Driven Jaynes–Cummings model: bounds on ⟨σz⟩

A doublet (σz = ±1, σ₊ = σ₋† = |↑⟩⟨↓|) couples to an untruncated oscillator a. In units of a's quantum,
H = a†a + 0.5σz + 0.6(aσ₊ + a†σ₋) + (σ₊ + σ₋).
Enclose ⟨σz⟩ in the lowest of the states that H connects to |0,↓⟩ (no quanta).

Bounds are rounded outwards (lower ones down, upper ones up), and pivots are rounded down. Widths come from the printed numbers.

aσ₊ annihilates |0,↓⟩, and σ₊ and a†σ₋ alternately generate |0,↓⟩, |0,↑⟩, |1,↓⟩, |1,↑⟩, |2,↓⟩, …. In this chain d(n) = ⟨n|H|n⟩ and β(n) = ⟨n−1|H|n⟩², counting sites from 0.
|j,↓⟩: d(2j) = j − 0.5, β(2j) = 0.36j.
|j,↑⟩: d(2j+1) = j + 0.5, β(2j+1) = 1.
Thus d = −0.5, 0.5, 0.5, 1.5, 1.5, 2.5, 2.5, 3.5, … and β = 0, 1, 0.36, 1, 0.72, 1, 1.08, 1, ….

The lowest state is a trial state for H + εσz, whose lowest level therefore obeys E(ε) ≤ E(0) + ε⟨σz⟩. So E(0) is needed from above, and E(±ε) from below. The state ψ = (100, −70, 33, −14, 5, −1) has Σψ² = 16211 and Σdψ² = −5000 + 2450 + 544.5 + 294 + 37.5 + 2.5 = −1671.5, and the links subtract 2(7000√1 + 2310√0.36 + 462√1 + 70√0.72 + 5√1) ≥ 17824.7, so ⟨H⟩ ≤ (−1671.5 − 17824.7)/16211 ≤ −1.2026. Its own value of σz, (−10000 + 4900 − 1089 + 196 − 25 + 1)/16211 ≈ −0.371, is no bound.

For ε = 0.05, d(2j) = j − 0.55 and d(2j+1) = j + 0.55. For any weight q > 0, a link can lower the energy by at most qψ(n)² + (β/q)ψ(n−1)², by a completed square. So H ≥ diag R, with R(n) = d(n) − q(n) − β(n+1)/q(n+1) and q(0) = 0. The weights q(2j) = 0.9j and q(2j+1) = 2 give
R(2j) = j − 0.55 − 0.9j − 0.5 = 0.1j − 1.05,
R(2j+1) = j + 0.55 − 2 − 0.4 = j − 1.85.
Beyond site 5, R(n) ≥ R(6) = −0.75 ≥ x = −1.2222, so there the pivots of H − x, eliminated inwards by p(n) = d(n) − x − β(n+1)/p(n+1), are at least q(n). From q(6) = 2.7, rounding down:
p(5): 3.7722 − 1.08/2.7 → 3.3722
p(4): 2.6722 − 1/3.3722 → 2.3756
p(3): 2.7722 − 0.72/2.3756 → 2.4691
p(2): 1.6722 − 1/2.4691 → 1.2671
p(1): 1.7722 − 0.36/1.2671 → 1.488
p(0): 0.6722 − 1/1.488 → 0.0001
All are positive, so E(0.05) ≥ −1.2222.

For ε = −0.05, d(2j) = j − 0.45 and d(2j+1) = j + 0.45. The same q gives R(2j) = 0.1j − 0.95 and R(2j+1) = j − 1.95. Beyond site 5, R(n) ≥ R(6) = −0.65 ≥ x = −1.1854, and from q(6) = 2.7:
p(5): 3.6354 − 1.08/2.7 → 3.2354
p(4): 2.7354 − 1/3.2354 → 2.4263
p(3): 2.6354 − 0.72/2.4263 → 2.3386
p(2): 1.7354 − 1/2.3386 → 1.3077
p(1): 1.6354 − 0.36/1.3077 → 1.3601
p(0): 0.7354 − 1/1.3601 → 0.0001
So E(−0.05) ≥ −1.1854.

Hence ⟨σz⟩ ≥ (−1.2222 + 1.2026)/0.05 = −0.392 and ⟨σz⟩ ≤ (−1.2026 + 1.1854)/0.05 = −0.344. With more digits in the energies:
last site kept | ε | lower | upper | width/range of σz
2 | ±0.1 | −0.69 | −0.07 | 0.31
2 | ±0.01 | −3.12 | 2.35 | 2.7
2 | ±0.001 | −27.7 | 26.9 | 27
5 | ±0.1 | −0.405 | −0.329 | 0.038
5 | ±0.01 | −0.377 | −0.359 | 0.0090
5 | ±0.001 | −0.415 | −0.321 | 0.047
9 | ±0.1 | −0.404 | −0.330 | 0.037
9 | ±0.01 | −0.3717 | −0.3643 | 0.0037
9 | ±0.001 | −0.36839 | −0.36765 | 3.7e-4

The curvature −E″(0) ≈ 0.73 adds about 0.73|ε| to the width at small ε, while errors in the energies are divided by |ε|. From the row with last site 9 and ε = ±0.001, −0.36839 ≤ ⟨σz⟩ ≤ −0.36765.